Raising a lower bound with cutting planes, one fixed square at a time: 6 electrons in 5 orbitals of dihydroxycarbene with its C–O3 bond stretched to 1.75 Å

Dihydroxycarbene (CH₂O₂, SMILES O[C]O, with its heavy atoms numbered from the left), with its C–O3 bond stretched from 1.29 to 1.75 Å. Bond lengths in Å: O1–C 1.29. We keep 6 electrons in 5 delocalized RHF/6-31G orbitals, named by their main parts, and freeze the other 18. Filled in the mean field: 1 = σ(C–O3) + sp(C), 2 = σ(C–O3) − sp(C), 3 = p(O3). Empty: 4 = π*(O1–C), 5 = σ*(C–O3).

Let a_p and b_p remove an up and a down electron from orbital p, and E_pq = a_p†a_q + b_p†b_q. Then H = Σ h_pq E_pq + ½ Σ (pq|rs) (E_pq E_rs − δ_qr E_ps) is defined by these rounded integrals, with h_pq = h_qp and (pq|rs) = (qp|rs) = (rs|pq). Any others are set to zero. That can drop small repulsion integrals, apart from their mean field, which we add to h. With that and the rounding, this H is only a model of the active space. Energies are in millihartree.
h11 = −3287, h22 = −2528, h33 = −2913, h44 = −2192, h55 = −2496, h12 = −245, h15 = 129, h25 = 281, h34 = −100
(11|11) = 632, (11|22) = 451, (11|33) = 539, (11|44) = 429, (11|55) = 555, (22|22) = 577, (22|33) = 335, (22|44) = 497, (22|55) = 494, (33|33) = 731, (33|44) = 296, (33|55) = 448, (44|44) = 569, (44|55) = 489, (55|55) = 578
(12|12) = 102, (13|13) = 43, (14|14) = 37, (15|15) = 127, (23|23) = 13, (24|24) = 61, (25|25) = 88, (34|34) = 27, (35|35) = 16, (45|45) = 26
(11|12) = 74, (11|15) = −22, (11|25) = −91, (11|34) = 21, (22|12) = −70, (22|15) = 32, (22|25) = 45, (22|34) = −23, (33|12) = 130, (33|15) = −125, (33|25) = −119, (33|34) = 90, (44|12) = −71, (44|15) = 87, (44|25) = 37, (44|34) = −43, (55|12) = 12, (55|15) = 29, (55|25) = −21
(12|15) = −80, (12|25) = −60, (12|34) = 37, (13|14) = −9, (13|23) = 20, (13|24) = 15, (13|35) = −19, (13|45) = −13, (14|23) = 6, (14|24) = −38, (14|35) = −7, (14|45) = 19, (15|25) = 42, (15|34) = −43, (23|24) = −5, (23|35) = −12, (23|45) = −3, (24|45) = −7, (25|34) = −28

E₀ is the lowest energy of this finite-basis H for 6 electrons with total spin 0. ⟨H⟩ is linear in the moments γ_pq = ⟨E_pq⟩ and Γ(pq|rs) = ⟨E_pq E_rs⟩ − δ_qr γ_ps, the spin-free one- and two-electron reduced density matrices (RDMs). As H is real, we can take the state to be real, with γ_pq = γ_qp and Γ(pq|rs) = Γ(rs|pq) = Γ(qp|sr). Minimizing ⟨H⟩ over all values of the moments that meet a chosen set of necessary conditions is a semidefinite program, and gives a lower bound (the variational 2-RDM method, or bootstrap).

Our operators are the excitations E_pq, the triplet excitations M_pq = √6 b_p†a_q, the singlet pairs S_pq = b_q a_p + b_p a_q, the triplet pairs T_pq = √6 a_q a_p, the hole pairs S† and T†, and c_p = √2 a_p and c†. The square roots only clear fractions. Averaging a state over all directions of its spin leaves γ and Γ unchanged, so we always do so, for trial states too. Then γ and Γ determine the averages of our operators' products, through ⟨a_p†a_q⟩ = γ_pq/2, ⟨a_p†b_r†b_s a_q⟩ = [2Γ(pq|rs) + Γ(ps|rq)]/6 and ⟨a_p†a_r†a_s a_q⟩ = [Γ(pq|rs) − Γ(ps|rq)]/6, and the same with a and b exchanged.

The N-representability conditions that we impose are:
- Sum rules, two for the number of electrons and one for the total spin: Σ γ_pp = 6, Σ_r Γ(pq|rr) = 5γ_pq and Σ_r Γ(pr|rq) = −γ_pq.
- The square O†O has ⟨O†O⟩ ≥ 0 for every real combination O of the operators in a chosen basis, so that their moment matrix ⟨A†B⟩ is positive semidefinite. It has a block for each type of operator, and the constant 1 counts as type E. Complete blocks give the P (S, T), Q (S†, T†) and G (E, M) conditions.

For a cubic operator O, the three-body terms cancel in the anticommutator {O†, O} = O†O + OO†, which we take as its square. So ⟨{O†, O}⟩ ≥ 0 is one more condition on the same moments (Erdahl). Cubic operators in the basis get blocks of their own, with entries ⟨{A†, B}⟩. The blocks Ec and Ma hold the products E_pq c_r (spin 1/2) and M_pq a_r (spin 3/2), and if complete they give the T2 condition. Sc and Ta hold S_pq c_r (spin 1/2) and T_pq a_r (spin 3/2), and give T1. Not all are independent, as S_pq c_r + S_qr c_p + S_rp c_q = 0.

This H is small enough to diagonalize, so we do that first. To make a trial state, we take the main kets of the exact lowest state, and optimize and round their amplitudes. This trial state, which we don't normalize, gives an upper bound. In its kets, pq creates the singlet pair a_p†b_q† + a_q†b_p†, and pp creates a_p†b_p†.
ψ = 1000|11 22 33⟩ − 108|11 33 44⟩ − 89|11 33 55⟩ − 76|22 33 55⟩ − 53|11 22 34⟩ − 48|12 33 44⟩ + 38|11 25 34⟩ + 35|12 33 55⟩ + 29|15 22 34⟩ − 28|11 22 44⟩ − 28|22 33 44⟩ + 17|15 22 33⟩ + 16|33 44 55⟩ + 13|12 34 55⟩ − 10|11 22 55⟩ + 7|11 25 44⟩ − 6|13 22 45⟩ + 6|15 22 44⟩ − 6|22 34 55⟩ − 4|15 33 44⟩ + 3|11 44 55⟩ − 3|25 33 44⟩ + 2|12 44 55⟩
Its energy is U ≈ −10573.968, and its correlation energy, counted from its first ket, is 42. The orbitals hold 1.97, 1.95, 1.98, 0.05 and 0.04 electrons, each rounded separately. By the gap we mean U minus the lower bound, and by a gain or loss a rise or fall of the lower bound. We also use E₀ to judge our progress and decide when to stop.

We start with every linear and quadratic operator in the basis. The bound is then −10575.494.

Instead of enlarging the basis, we now add cutting planes: single conditions ⟨{O†, O}⟩ ≥ 0, in which O has up to 5 terms with fixed coefficients. The most violated cut on a few operators is the lowest eigenvector of their moment matrix at the minimizer. We also try 1 − θ times that matrix plus θ times the trial state's, which favours an O that nearly annihilates ψ. The eigenvectors are scaled and rounded to integers.

If the square averages to −v at the minimizer and to s in ψ, then moving the minimizer a fraction v/(v + s) of the way to ψ satisfies the cut. So its gain has the ceiling gap × v/(v + s). At each step we search the cubic operators for small sets that give a violated cut, and shortlist up to ten by cheap estimates that use ψ. We make their cuts for θ = 0, 0.5, 0.8 and 0.95, and discard any that the minimizer satisfies. We try the rest by solving again, and keep the best. Those that we show or work through are picked afterwards: the winner, and a random sample that favours cuts from the same set. Choices are made before rounding, and ties or very near ties are broken arbitrarily. Gains, losses and computed bounds follow from the rounded gaps, so a very small gain or loss shows as zero. Moments, matrix entries, weights and other diagnostics are each rounded from unrounded values, so they can disagree in the last digits, or show as zero when small. Numbers are computed in floating point unless they are called proved. Proved bounds are rounded outwards, and the windows between them come from the printed numbers, as do percentages. By the minimizer we mean the optimal moments, taken near their analytic centre if they aren't unique.

The dual solution is a certificate: it writes ⟨H⟩ as the bound plus nonnegative terms, such as weighted squares. A term's slack is its value in ψ, so the slacks add up to the gap and show where the bound, or ψ, falls short. In a tight certificate, an operator's square can therefore have a large weight only if the operator nearly annihilates ψ. A certificate's split into squares isn't unique, so squares that we quote in different places can come from different splits.

Step 1. The gap is 1.526. We try 26 cuts, and show 8.
Slack in each block or other part of the certificate, leaving out any that rounds to zero: E 0.58, M 0.27, S 0.12, S† 0.40, T† 0.16.
Terms with most slack, taking at most one from each block: the square of E15 + 0.68 E44 + 0.67 E25 − 1.95 + … with weight 204 has 0.33; the square of S12† − 0.96 S22† − 0.69 S11† − 0.27 S33† + … with weight 80 has 0.22; the square of M12 − 0.92 M22 − 0.58 M11 + 0.53 M21 + … with weight 45 has 0.17.
The minimizer has Γ(11|12) = −0.0024 (−0.0008 in ψ; coefficient 148 in ⟨H⟩, counting every term with this moment) and Γ(25|52) = −0.009 (−0.013 in ψ; coefficient 88 in ⟨H⟩). For A = M21a5, B = M11a5 and C = M51a2,
⟨{A†, A}⟩ = 3γ22 − 2Γ(11|22) + Γ(11|55) − Γ(12|21) − Γ(15|51) − 2Γ(22|55) − Γ(25|52) = 0.0464
⟨{A†, B}⟩ = 3γ12 − 3Γ(11|12) − 2Γ(12|55) − Γ(15|52) = 0.0257, ⟨{B†, B}⟩ = 3γ11 − 3Γ(11|11) − Γ(11|55) − 2Γ(15|51) = 0.015
⟨{A†, C}⟩ = −3Γ(25|25) = 0.529, ⟨{B†, C}⟩ = −3Γ(15|25) = 0.159, ⟨{C†, C}⟩ = 3γ55 + Γ(11|22) − 2Γ(11|55) − Γ(12|21) − Γ(15|51) − 2Γ(22|55) − Γ(25|52) = 5.77
In ψ, these entries are 0.04993; 0.0254, 0.0225; 0.511, 0.196, 5.744.
θ | O | ⟨{O†, O}⟩ | in ψ | ceiling | gain
0 | 12A − 7B − C | −1.6 | 0.25 | 1.32 | 0.053
0.5 | 13A − 7B − C | −1.9 | 0.12 | 1.44 | 0.055
0.95 | 14A − 7B − C | −2.0 | 0.09 | 1.46 | 0.051
0.8 | 5 M11a4 + 5 M31a2 − 4 M12a4 − 3 M41a5 − 2 M21a4 | −0.51 | 0.55 | 0.73 | 0.035
0.95 | 14 M21a5 + 4 M22a5 − 3 M11a5 − M51a2 | −2.0 | 0.07 | 1.47 | 0.055
0.5 | 18 S12c5 + 11 S11c5 − 11 S15c2 − S44c5 | −8.3 | 4.2 | 1.01 | 0.130
0.95 | 13 S15c2 − 10 S11c5 + 9 S22c5 + S44c2 + S44c5 | −4.2 | 1.0 | 1.23 | 0.173
0.8 | 8 S55c1 + 7 S44c2 + 6 S34c5 + 2 S22c5 + S22c1 | −2.1 | 1.2 | 0.97 | 0.079
We keep the square of 13 S15c2 − 10 S11c5 + 9 S22c5 + S44c2 + S44c5. To see why S22c5 and S44c5 go together, note that (S22c5)†|11 33 44⟩ = (S44c5)†|11 22 33⟩. These kets have amplitudes −108 and 1000 in ψ, so they cancel in the adjoint of S22c5 + 0.11 S44c5. Its square averages to 0.062 in ψ, against 0.15 for S22c5 alone.

Step 2. The gap is 1.353. We try 22 cuts, and show 7.
The minimizer has Γ(25|25) = −0.182 (−0.170 in ψ; coefficient 88 in ⟨H⟩). For A = M21a5, B = M22a5 and C = M51a2,
⟨{A†, A}⟩ = 3γ22 − 2Γ(11|22) + Γ(11|55) − Γ(12|21) − Γ(15|51) − 2Γ(22|55) − Γ(25|52) = 0.0491
⟨{A†, B}⟩ = −3Γ(12|22) + Γ(12|55) − Γ(15|52) = −0.0246, ⟨{B†, B}⟩ = 3γ22 − 3Γ(22|22) − Γ(22|55) − 2Γ(25|52) = 0.022
⟨{A†, C}⟩ = −3Γ(25|25) = 0.547, ⟨{B†, C}⟩ = 3Γ(15|25) = −0.165, ⟨{C†, C}⟩ = 3γ55 + Γ(11|22) − 2Γ(11|55) − Γ(12|21) − Γ(15|51) − 2Γ(22|55) − Γ(25|52) = 5.75
In ψ, these entries are 0.04993; −0.0254, 0.0221; 0.5109, −0.196, 5.744.
θ | O | ⟨{O†, O}⟩ | in ψ | ceiling | gain
0 | 11A + 4B − C | −0.84 | 0.23 | 1.06 | 0.030
0.5 | 12A + 5B − C | −1.1 | 0.14 | 1.20 | 0.034
0.8 | 13A + 6B − C | −1.2 | 0.08 | 1.27 | 0.035
0.95 | 14A + 7B − C | −1.4 | 0.07 | 1.29 | 0.033
0.5 | 13 M21a5 − 8 M11a5 − M51a2 | −2.6 | 0.19 | 1.26 | 0.087
0.95 | 5 M52a5 + 4 M51a5 + M21a5 | −0.23 | 0.018 | 1.25 | 0.038
0.95 | 13 S55c1 + 6 S55c2 + S22c1 + S34c5 | −1.6 | 0.44 | 1.06 | 0.051
We keep the square of 13 M21a5 − 8 M11a5 − M51a2. Note that M21a5|11 33 55⟩ = −M51a2|11 22 33⟩. These kets have amplitudes −89 and 1000 in ψ, so they cancel in M21a5 − 0.089 M51a2. Its square averages to 0.0045 in ψ, against 0.050 for M21a5 alone.

Step 3. The gap is 1.266. We try 20 cuts, and show 8.
The minimizer has Γ(22|25) = −0.027 (−0.011 in ψ; coefficient 90 in ⟨H⟩). For A = M11a2, B = M21a2, C = M11a5 and D = M21a5,
⟨{A†, A}⟩ = 3γ11 − 3Γ(11|11) − Γ(11|22) − 2Γ(12|21) = 0.00842
⟨{A†, B}⟩ = 3γ12 − 3Γ(11|12) − 3Γ(12|22) = 0.01545, ⟨{B†, B}⟩ = 3γ22 − Γ(11|22) − 2Γ(12|21) − 3Γ(22|22) = 0.02252
⟨{A†, C}⟩ = −Γ(11|25) − 2Γ(12|51) = −0.00578, ⟨{B†, C}⟩ = −2Γ(12|25) − Γ(15|22) = −0.00472, ⟨{C†, C}⟩ = 3γ11 − 3Γ(11|11) − Γ(11|55) − 2Γ(15|51) = 0.0118
⟨{A†, D}⟩ = −3Γ(12|52) = −0.00895, ⟨{B†, D}⟩ = Γ(11|25) − Γ(12|51) − 3Γ(22|25) = 0.01083, ⟨{C†, D}⟩ = 3γ12 − 3Γ(11|12) − 2Γ(12|55) − Γ(15|52) = 0.0241, ⟨{D†, D}⟩ = 3γ22 − 2Γ(11|22) + Γ(11|55) − Γ(12|21) − Γ(15|51) − 2Γ(22|55) − Γ(25|52) = 0.0578
In ψ, these entries are 0.01394; 0.014185, 0.01681; −0.0093, −0.00654, 0.0225; −0.00917, −0.00036, 0.0254, 0.04993.
θ | O | ⟨{O†, O}⟩ | in ψ | ceiling | gain
0 | 4A − 3B − 2C + 2D | −0.19 | 0.048 | 1.01 | 0.089
0.5 | 2A − 2B − C + D | −0.053 | 0.0070 | 1.12 | 0.093
0.8 | 9A − 8B + 3D − 2C | −0.77 | 0.045 | 1.20 | 0.083
0.95 | 8A − 7B + 2D − C | −0.50 | 0.022 | 1.21 | 0.067
0.95 | 5 M11a2 − 4 M21a2 + M21a5 | −0.17 | 0.011 | 1.19 | 0.055
0 | 3 M11a5 + M12a5 | −0.030 | 0.029 | 0.64 | 0.030
0.5 | 15 S44c2 − 11 S44c1 − 10 S55c2 + 6 S25c1 − S11c2 | −8.7 | 2.8 | 0.96 | 0.030
0.8 | 16 S15c4 − 9 S25c4 + 7 S55c3 − 4 S14c5 + S22c3 | −1.6 | 0.83 | 0.83 | 0.056
We keep the square of 2 M11a2 − 2 M21a2 − M11a5 + M21a5. Since M21a5 takes an electron from the nearly empty σ*(C–O3), and its adjoint puts an electron into the nearly full σ(C–O3) + sp(C), both nearly annihilate ψ, and its square averages to only 0.050 there.

Step 4. The gap is 1.173. We try 23 cuts, and show 5.
The minimizer has Γ(44|44) = 0.039 (0.035 in ψ). For A = M43a4 and B = M14a5,
⟨{A†, A}⟩ = 3γ44 − Γ(33|44) − 2Γ(34|43) − 3Γ(44|44) = −0.0037
⟨{A†, B}⟩ = 2Γ(14|35) + Γ(15|34) = 0.06, ⟨{B†, B}⟩ = 3γ11 − 2Γ(11|44) − 2Γ(11|55) − Γ(14|41) − Γ(15|51) + Γ(44|55) − Γ(45|54) = 5.73
In ψ, these entries are 0.00041; 0.03, 5.73.
θ | O | ⟨{O†, O}⟩ | in ψ | ceiling | gain
0 | A | −0.0037 | 0.00041 | 1.06 | 0.005
0.5 | 8 M43a4 + M22a3 | −0.29 | 0.065 | 0.96 | 0.005
0.95 | 17 S15c4 + 16 S24c5 + 7 S55c3 − 4 S14c2 + S22c3 | −4.1 | 1.4 | 0.87 | 0.049
0.5 | 16 S45c1 − 15 S24c5 + 12 S14c5 − 7 S55c3 − S22c3 | −2.6 | 1.4 | 0.76 | 0.019
0 | 13 S15c4 + 13 S24c5 + 7 S55c3 + S22c3 | −2.2 | 1.7 | 0.66 | 0.026
We keep the square of 17 S15c4 + 16 S24c5 + 7 S55c3 − 4 S14c2 + S22c3. Note that S55c3|11 33 55⟩ = S22c3|11 22 33⟩. These kets have amplitudes −89 and 1000 in ψ, so they cancel in S55c3 + 0.089 S22c3. Its square averages to 0.095 in ψ, against 0.15 for S55c3 alone.

Step 5. The gap is 1.124. We try 16 cuts, and show 6.
Slack by part: E 0.40, M 0.14, S 0.06, S† 0.27, T† 0.11, cuts 0.14.
The minimizer has γ44 = 0.055 (0.050 in ψ). For A = S44c2, B = S44c1, C = S55c2, D = S34c2 and F = S11c2,
⟨{A†, A}⟩ = 8 − 4γ22 − 8γ44 + 4Γ(22|44) + 4Γ(44|44) = 0.094
⟨{A†, B}⟩ = −4γ12 + 4Γ(12|44) = 0.100, ⟨{B†, B}⟩ = 8 − 4γ11 − 8γ44 + 4Γ(11|44) + 4Γ(44|44) = 0.162
⟨{A†, C}⟩ = 4Γ(45|45) = 0.079, ⟨{B†, C}⟩ = 0, ⟨{C†, C}⟩ = 8 − 4γ22 − 8γ55 + 4Γ(22|55) + 4Γ(55|55) = 0.158
⟨{A†, D}⟩ = −4γ34 + 2Γ(22|34) + 4Γ(34|44) = 0.025, ⟨{B†, D}⟩ = 2Γ(12|43) = −0.014, ⟨{C†, D}⟩ = 4Γ(35|45) = 0.005, ⟨{D†, D}⟩ = 4 − 2γ22 − 2γ33 − 2γ44 + Γ(22|33) + Γ(22|44) + 2Γ(33|44) + 2Γ(34|43) = 0.08
⟨{A†, F}⟩ = 4Γ(14|14) = −0.25, ⟨{B†, F}⟩ = −4Γ(14|24) = −0.36, ⟨{C†, F}⟩ = 4Γ(15|15) = −0.63, ⟨{D†, F}⟩ = 4Γ(13|14) = −0.01, ⟨{F†, F}⟩ = 8 − 8γ11 − 4γ22 + 4Γ(11|11) + 4Γ(11|22) = 7.68
In ψ, these entries are 0.1001; 0.0934, 0.169; 0.0659, 0, 0.1634; 0.013, −0.014, 0.0122, 0.074; −0.224, −0.37, −0.587, −0.01, 7.68.
θ | O | ⟨{O†, O}⟩ | in ψ | ceiling | gain
0 | 16A − 11B − 10C − 5D − F | −9.0 | 2.8 | 0.86 | 0.059
0.8 | 17A − 12B − 10C − 4D − F | −10 | 2.7 | 0.89 | 0.057
0.95 | 19A − 13B − 11C − 5D − F | −12 | 3.2 | 0.89 | 0.060
0.5 | 6 M41a5 + 4 M42a5 − 3 M11a3 + 3 M51a4 + 2 M22a4 | −0.69 | 0.39 | 0.72 | 0.050
0.5 | 6 S44c2 − 4 S44c1 − 3 S55c2 + 2 S24c3 + S22c5 | −0.77 | 0.89 | 0.52 | 0.028
0.8 | 5 S44c2 − 3 S44c1 − 2 S55c2 − S34c2 | −0.38 | 0.46 | 0.51 | 0.018
We keep the square of 19 S44c2 − 13 S44c1 − 11 S55c2 − 5 S34c2 − S11c2. Since S34c2 takes an electron from the nearly empty π*(O1–C), and its adjoint puts an electron into the nearly full p(O3), both nearly annihilate ψ, and its square averages to only 0.074 there.

Step 6. The gap is 1.064. We try 17 cuts, and show 3.
Terms with most slack: the square of E15 + 0.67 E25 + 0.66 E44 − 1.92 + … with weight 207 has 0.26; the square of S12† − 0.82 S22† − 0.67 S11† − 0.47 S33† + … with weight 82 has 0.15.
The minimizer has γ34 = −0.097 (−0.091 in ψ; coefficient −200 in ⟨H⟩) and Γ(44|44) = 0.039 (0.035 in ψ). For A = M43a4 and B = M33a4,
⟨{A†, A}⟩ = 3γ44 − Γ(33|44) − 2Γ(34|43) − 3Γ(44|44) = −0.0003
⟨{A†, B}⟩ = 3γ34 − 3Γ(33|34) − 3Γ(34|44) = −0.0034, ⟨{B†, B}⟩ = 3γ33 − 3Γ(33|33) − Γ(33|44) − 2Γ(34|43) = 0.005
In ψ, these entries are 0.00041; 0, 0.00041.
θ | O | ⟨{O†, O}⟩ | in ψ | ceiling | gain
0 | 2A + B | −0.010 | 0.0021 | 0.88 | 0.001
0.8 | 14 S22c5 − 13 S25c1 − 8 S11c5 + 2 S44c2 + S44c5 | −1.6 | 1.1 | 0.63 | 0.037
0.5 | 6 S12c5 + 3 S22c5 + S44c2 − S55c2 | −0.14 | 0.29 | 0.35 | 0.008
We keep the square of 14 S22c5 − 13 S25c1 − 8 S11c5 + 2 S44c2 + S44c5.

Step 7. The gap is 1.027. We try 20 cuts, and show 6.
The minimizer has γ25 = −0.022 (−0.010 in ψ; coefficient 562 in ⟨H⟩) and Γ(25|55) = 0.002 (−0.003 in ψ; coefficient −42 in ⟨H⟩). For A = M22a5, B = M52a5, C = M12a5 and D = M51a5,
⟨{A†, A}⟩ = 3γ22 − 3Γ(22|22) − Γ(22|55) − 2Γ(25|52) = 0.01836
⟨{A†, B}⟩ = 3γ25 − 3Γ(22|25) − 3Γ(25|55) = 0.0015, ⟨{B†, B}⟩ = 3γ55 − Γ(22|55) − 2Γ(25|52) − 3Γ(55|55) = 0.013
⟨{A†, C}⟩ = 3γ12 − 3Γ(12|22) − 2Γ(12|55) − Γ(15|52) = 0.04397, ⟨{B†, C}⟩ = 3γ15 − Γ(12|25) − 2Γ(15|22) − 3Γ(15|55) = 0.0143, ⟨{C†, C}⟩ = 3γ11 − 2Γ(11|22) − 2Γ(11|55) − Γ(12|21) − Γ(15|51) + Γ(22|55) − Γ(25|52) = 0.1026
⟨{A†, D}⟩ = −2Γ(12|25) − Γ(15|22) = −0.0037, ⟨{B†, D}⟩ = −Γ(12|55) − 2Γ(15|52) = −0.0143, ⟨{C†, D}⟩ = −3Γ(12|15) = −0.00275, ⟨{D†, D}⟩ = 3γ55 − Γ(11|55) − 2Γ(15|51) − 3Γ(55|55) = 0.0214
In ψ, these entries are 0.02209; 0.00931, 0.01394; 0.04565, 0.01203, 0.10013; −0.00654, −0.01419, −0.00445, 0.01722.
θ | O | ⟨{O†, O}⟩ | in ψ | ceiling | gain
0 | 4A + 3B − 2C + 2D | −0.14 | 0.058 | 0.73 | 0.014
0.5 | 2A − C + D + B | −0.026 | 0.0046 | 0.87 | 0.013
0.8 | 8A − 4C + 4D + 3B | −0.30 | 0.037 | 0.91 | 0.010
0.95 | 20A − 9C + 6D + B | −0.35 | 0.043 | 0.91 | 0.001
0.5 | 8 M22a4 − 5 M52a4 − 4 M21a4 + 3 M51a4 − 2 M42a5 | −0.72 | 0.52 | 0.60 | 0.009
0.5 | 13 S55c1 + 6 S55c2 − 3 S25c1 + S22c1 + S22c5 | −1.0 | 0.84 | 0.56 | 0.007
We keep the square of 4 M22a5 + 3 M52a5 − 2 M12a5 + 2 M51a5.

With 7 cuts, the bound is −10574.981 and the gap is 1.013. We stop here, because our limited search finds no candidate that gains much, though a wider one might. These are the cuts' weights in the final certificate, and what each is now worth:
step | gain when added | weight now | loss if removed now
1 | 0.173 | 0 | 0.000
2 | 0.087 | 0.13 | 0.199
3 | 0.093 | 4.5 | 0.186
4 | 0.049 | 0.050 | 0.137
5 | 0.060 | 0.010 | 0.062
6 | 0.037 | 0.057 | 0.051
7 | 0.014 | 0.16 | 0.014
Putting the cuts' terms into the basis instead (24 more operators), so that the solver can choose the coefficients, leaves a gap of 0.880.

Completing every cubic block would leave a gap of 0.035.

The sum-of-squares certificate for the conditions that we chose, rounded to rational numbers and verified in exact arithmetic, proves E₀ ≥ −10574.982.

With the trial state, we have proved −10574.982 ≤ E₀ ≤ −10573.968, a window of 1.014, or 2.4% of ψ's correlation energy. Our earlier diagonalization gave E₀ ≈ −10573.993, so the lower bound is off by 0.989 and the upper by 0.025.